Bosons with attraction between neighbours on the Cairo pentagonal lattice at filling 1

Each site of the infinite Cairo pentagonal lattice holds any number of bosons, n = b†b. An A site (1/3 of all) has 4 AB bonds, and a B site has 2 AB bonds and 1 BB bond.
H = −Σ_AB K_ij − 3 Σ_BB K_ij − Σ_AB n_i n_j − 3 Σ_BB n_i n_j + Σ u_i, with K_ij = b_i†b_j + h.c. and u = 8n(n − 1).
Bound e, the lowest energy per site at mean density ⟨n⟩ = 1.

Bounds and percentage ranges are rounded outwards (lower ends down, upper ends up). Gaps and other percentages come from the printed numbers.

Anderson's bound writes H as a sum of overlapping cluster Hamiltonians h, each at least its lowest level. A chemical potential handles the density: replacing u by v = u − 3.5n shifts e by −3.5. Each h conserves N = Σ n, so small N can be diagonalized (levels at or near the minimum are rounded down, to certified floors). For the tail of large N, h is bounded by a sum of one-site floors, since ±K_ij ≤ n_i + n_j, and 2n_i n_j ≤ n_i² + n_j².
An AB bond, from A to B, has h = −K₁₂ − n₁n₂ + ¼v₁ + 0.2v₂. On |0, 2⟩, |1, 1⟩, |2, 0⟩ it is [1.8, −√2, 0; −√2, −2.575, −√2; 0, −√2, 9/4]. For N = 0…4 the lowest levels are 0, −1.791, −3.3242, −3.053, −1.894. For whole n the floor is 1.5n² − 3.875n ≥ 3n − 7.75 on A and 1.1n² − 3.3n ≥ 3n − 9 on B, so h ≥ 3N − 16.75, which is at least −1.75 from N = 5 on.
A BB bond has h = −3K₁₂ − 3n₁n₂ + 0.6(v₁ + v₂). On |1, 1⟩, |2, 0⟩ (symmetrized) it is [−7.2, −6; −6, 5.4]. For N = 0…4 the lowest levels are 0, −5.1, −9.6001, −9.543, −7.21. For whole n the floor is 3.3n² − 9.9n ≥ 8n − 24 on each end, so h ≥ 8N − 48, which is at least −8 from N = 5 on.
So e ≥ 3.5 + 4/3 × (−3.3242) + 1/3 × (−9.6001) ≥ −4.133.

For the star of bonds around an A site, let h be 0.72u − 4.47n at the centre, plus the mean of 0.26u − 2.08n − 1.92K over its 4 AB neighbours. For N = 0…11 the lowest levels are 0, −4.691, −5.601, −6.357, −6.961, −7.377, −7.3939, −7.171, −6.734, −6.065, −5.096, −3.871. For whole n the floor is 5.76n² − 12.15n ≥ 1.08n − 7.47 on the centre and 0.52n² − 1.52n ≥ 1.08n − 3.12 on each of 4 tips, so h ≥ 1.08N − 19.95, which is at least −6.99 from N = 12 on.
For the star of bonds around a B site, let h be 0.62u + 0.03n at the centre, plus the mean of 0.14u + 2n − 1.04K − 2n n_centre over its 2 AB neighbours, plus 0.25u + 0.54n − 1.5K − 1.5n n_centre for its BB neighbour. For N = 0…6 the lowest levels are 0, −1.374, −2.226, −2.4149, −2.4146, −1.852, −1.061, and none is below −0.024 from there to N = 14. For whole n the floor is 3.21n² − 7.47n ≥ 0.9n − 5.16 on the centre, 0.06n² − 0.08n ≥ 0.9n − 4 on each of 2 tips and 1.25n² − 2.96n ≥ 0.9n − 2.72 on one tip, so h ≥ 0.9N − 15.88, which is at least −2.38 from N = 15 on.
The stars add up to H with u replaced by u − 0.47n, so e ≥ 0.47 + 1/3 × (−7.3939) + 2/3 × (−2.4149) ≥ −3.605.

Trial states bound e from above. The best Gutzwiller product of one-site states that was found has probabilities P(0), P(1), … ≈ 0.128, 0.783, 0.087, 0.002, <0.001, … with |⟨b⟩| = 0.71 on A, and 0.117, 0.752, 0.128, 0.003, <0.001, … with |⟨b⟩| = 0.77 on B. From its unrounded amplitudes, on-site energy 1.974, neighbours' interaction −2.345 and hopping −2.65 give e ≤ −3.021. Products of clusters of 2 and 1 sites, holding all the BB bonds, give −3.168. Those of 3 sites, holding 1/4 of the AB bonds and all the BB bonds, give −3.194.

In the table, a cluster's bonds first have equal weights within a class, each with its share of its ends. Then each u, n, K_ij and n_i n_j gets its own weight. The chemical potential is optimized for every entry. Sectors up to the listed N (lower for a row's smaller clusters) are certified one by one, on symmetric states, which hold the lowest level by Perron–Frobenius. A double star is a bond and every bond that touches it. An asterisk means that the tail's floor is reached, so a higher N could do better. Gaps from the reweighted bounds to −3.194 are relative to T = 2.50, the size of the hopping energy in the cluster product.
clusters | sites | N ≤ | states in the largest sector | e ≥ (equal) | e ≥ (reweighted) | gap | seconds
bonds | 2, 2 | 24 | 25 | −4.133 | −4.129 | 37% | 0.3
stars | 5, 4 | 16 | 359 | −3.657 | −3.599 | 16% | 2
pentagons | 5 | 13 | 1204 | −3.648 | −3.611* | 17% | 0.6
double stars | 7, 6 | 17 | 25038 | −3.558 | −3.488 | 12% | 17

Once averaged over the lattice's symmetries, a state has the same ⟨n⟩, ⟨u⟩ and ⟨K⟩ throughout each class, and reweighting exploits that. The optimum of the equally weighted double stars has these uncertified averages:
part | averages | its best share of the class's u or K
α: 1 B site of degree 3 | ⟨n⟩ = 1.00, ⟨u⟩ = 1.37 | 0.27
β: 1 A site of degree 4 | ⟨n⟩ = 0.96, ⟨u⟩ = 0.91 | 0.70
γ: 3 B sites of degree 1 | ⟨n⟩ = 1.01, ⟨u⟩ = 0.93 | 0.06
δ: 1 A site of degree 1 | ⟨n⟩ = 0.99, ⟨u⟩ = 0.52 | 0.05
ε: 1 B site of degree 1 | ⟨n⟩ = 1.02, ⟨u⟩ = 1.26 | 0.07
1 AB bond α–β | ⟨K⟩ = 0.68 | 0.30
3 AB bonds β–γ | ⟨K⟩ = 0.98 | 0.26
1 AB bond α–δ | ⟨K⟩ = 0.90 | 0.07
1 BB bond α–ε | ⟨K⟩ = 1.31 | 0.30
ζ: 2 B sites of degree 3 | ⟨n⟩ = 1.01, ⟨u⟩ = 1.53 | 0.60
η: 4 A sites of degree 1 | ⟨n⟩ = 0.99, ⟨u⟩ = 0.67 | 0.25
4 AB bonds ζ–η | ⟨K⟩ = 0.95 | 0.37
1 BB bond ζ–ζ | ⟨K⟩ = 1.27 | 0.70
After reweighting, ⟨u⟩ = 1.44 on B sites, ⟨u⟩ = 0.92 on A sites, ⟨K⟩ = 0.94 on AB bonds and ⟨K⟩ = 1.27 on BB bonds. Leaving the weights of n, of u or of the bonds unoptimized gives −3.490, −3.536 or −3.523. With all weights free, also making equivalent sites agree on every P(n) up to n = 4 adds nothing visible. Thus −3.488 ≤ e ≤ −3.194, and the Gutzwiller bound is too high by 6.9% to 19% of T.

With the hopping scaled by s, using reweighted stars:
s | e ≥ | Gutzwiller e ≤ | its largest |⟨b⟩|
1/4 | −2.399 (limited by the tail) | −2.333 | 0
1/2 | −2.616 (limited by the tail) | −2.333 | 0
3/4 | −3.016 (limited by the tail) | −2.478 | 0.60
5/4 | −4.337 | −3.760 | 0.85
3/2 | −5.186 | −4.608 | 0.89
2 | −7.086 | −6.484 | 0.94
As e is concave in s, the true hopping energy at s = 1 is at least (−7.086 + 3.194)/1 = −3.892 and at most (−3.194 + 2.616)/0.5 = −1.156.